Necessary and sufficient conditions for the well r³/(1 + r)⁶ to bind

In the continuum in three dimensions, H = −∇² − g v(r) (ħ = 1, mass ½), with v(r) = r³/(1 + r)⁶. For angular momenta ℓ = 0, 1, 2, 3, 6, 7 and 12, bound the coupling at which the first bound state appears.

Bounds and their coefficients are rounded outwards (lower bounds down, sufficient couplings up). The table of lower bounds and the errors come from the printed numbers.

With t = ln r and λ = ℓ + ½, a sector binds exactly when some w(t), which stands for √r times the radial function, has ∫(w′² + λ²w²) dt < g∫q w² dt, where q = r²v. Hölder's inequality and the sharp Sobolev inequality on the line then require g^p I(p) ≥ C(2λ)^(2p−1), with I(p) = ∫q^p dt and C = p^p Γ(p)²/((p − 1)^(p−1) Γ(2p)) (Glaser–Martin–Grosse–Thirring). p = 1 is Bargmann's condition. Below, y = 1 + r.

I(1) = ∫₁^∞ [1/y² − 4/y³ + 6/y⁴ − 4/y⁵ + 1/y⁶] dy = 1 − 2 + 2 − 1 + 1/5 = 1/5 = 0.2, so g ≥ 10λ
I(5/4) = ∫ r^(21/4)/(1 + r)^(15/2) dr ≈ 0.0895434, so g ≥ 17.771λ^(6/5)
I(3/2) = ∫ r^(13/2)/(1 + r)⁹ dr = 429π/32768 ≈ 0.0411299, so g ≥ 21.432λ^(4/3)
I(2) = ∫₁^∞ [1/y³ − 9/y⁴ + 36/y⁵ − 84/y⁶ + 126/y⁷ − 126/y⁸ + 84/y⁹ − 36/y¹⁰ + 9/y¹¹ − 1/y¹²] dy = 1/2 − 3 + 9 − 84/5 + 21 − 18 + 21/2 − 4 + 9/10 − 1/11 = 1/110 ≈ 0.00909091, so g ≥ 24.221λ^(3/2)
I(3) = ∫₁^∞ [1/y⁴ − 14/y⁵ + 91/y⁶ − 364/y⁷ + 1001/y⁸ − 2002/y⁹ + 3003/y¹⁰ − 3432/y¹¹ + 3003/y¹² − 2002/y¹³ + 1001/y¹⁴ − 364/y¹⁵ + 91/y¹⁶ − 14/y¹⁷ + 1/y¹⁸] dy = 1/3 − 7/2 + 91/5 − 182/3 + 143 − 1001/4 + 1001/3 − 1716/5 + 273 − 1001/6 + 77 − 26 + 91/15 − 7/8 + 1/17 = 1/2040 ≈ 0.000490196, so g ≥ 24.489λ^(5/3)
I(4) = 1/35420 ≈ 0.0000282326, so g ≥ 23.539λ^(7/4)
I(6) = 1/9738960 ≈ 1.02680×10⁻⁷, so g ≥ 21.803λ^(11/6)
p → ∞ is Hardy's bound. q peaks at r ≈ 5.00, where dq/dr = −r⁴(r − 5)/(1 + r)⁷ vanishes, and q ≤ 0.06698 gives g ≥ 14.929λ².

The resulting lower bounds on g are:
ℓ | p = 1 | 5/4 | 3/2 | 2 | 3 | 4 | 6 | ∞
0 | 5.00 | 7.73 | 8.50 | 8.56 | 7.71 | 6.99 | 6.11 | 3.73
1 | 15.0 | 28.9 | 36.8 | 44.4 | 48.13 | 47.85 | 45.8 | 33.5
2 | 25.0 | 53.3 | 72.7 | 95.7 | 112.7 | 116.99 | 116.96 | 93.3
3 | 35.0 | 79.9 | 113 | 158 | 197 | 210.8 | 216.75 | 182
6 | 65.0 | 167 | 259 | 401 | 554 | 622 | 674 | 630
7 | 75.0 | 199 | 314 | 497 | 703 | 800 | 876 | 839
12 | 125 | 368 | 621 | 1070 | 1648 | 1956 | 2236 | 2332

Any trial w gives a sufficient coupling, the left side's integral over the right's. Calogero's has a kink at r = R, and the Sobolev optimizers are smooth.
ℓ = 0: √min(r/R, R/r) with R = 5.7 gives 1/0.092914, or 10.77. sech(ln(r/6.4)/2) gives (4/3)/0.152022, or 8.771.
ℓ = 1: min(r/R, R/r)^(3/2) with R = 5.2 gives 3/0.041370, or 72.6. sech²(3 ln(r/5.6)/4) gives (24/5)/0.0991363, or 48.419.
ℓ = 2: min(r/R, R/r)^(5/2) with R = 5.1 gives 5/0.025979, or 193. sech³(5 ln(r/5.4)/6) gives (64/7)/0.0773457, or 118.21.
ℓ = 3: min(r/R, R/r)^(7/2) with R = 5 gives 7/0.018826, or 372. sech⁵(7 ln(r/5.3)/10) gives (512/33)/0.0714702, or 217.09.
ℓ = 6: min(r/R, R/r)^(13/2) with R = 5 gives 13/0.010254, or 1268. sech⁸(13 ln(r/5.2)/16) gives (32768/935)/0.0504144, or 695.2.
ℓ = 7: min(r/R, R/r)^(15/2) with R = 5 gives 15/0.0088979, or 1686. sech⁸(15 ln(r/5.1)/16) gives (98304/2431)/0.0441145, or 916.7.
ℓ = 12: min(r/R, R/r)^(25/2) with R = 5 gives 25/0.0053512, or 4672. sech⁸(25 ln(r/5)/16) gives (163840/2431)/0.0269807, or 2498.

A validated node count gives the true thresholds, and relative errors are measured from the middle of its interval. The table has them for the better upper bound and for the best finite p above. Its last columns share out the latter's loss, unless that is negligible, between the two inequalities, in the true state (uncertified).
ℓ | between | upper bound's error | p | its error | Hölder's share | Sobolev's
0 | 8.7006 and 8.7007 | 0.81% | 2 | 1.6% | 70% | 30%
1 | 48.3298 and 48.3299 | 0.18% | 3 | 0.41% | 69% | 31%
2 | 117.736 and 117.737 | 0.40% | 4 | 0.63% | 60% | 40%
3 | 216.978 and 216.979 | 0.051% | 6 | 0.11% | 67% | 33%
6 | 693.81 and 693.82 | 0.20% | 6 | 2.9% | 53% | 47%
7 | 912.47 and 912.48 | 0.46% | 6 | 4.0% | 53% | 47%
12 | 2453.6 and 2453.7 | 1.8% | 6 | 8.9% | 53% | 47%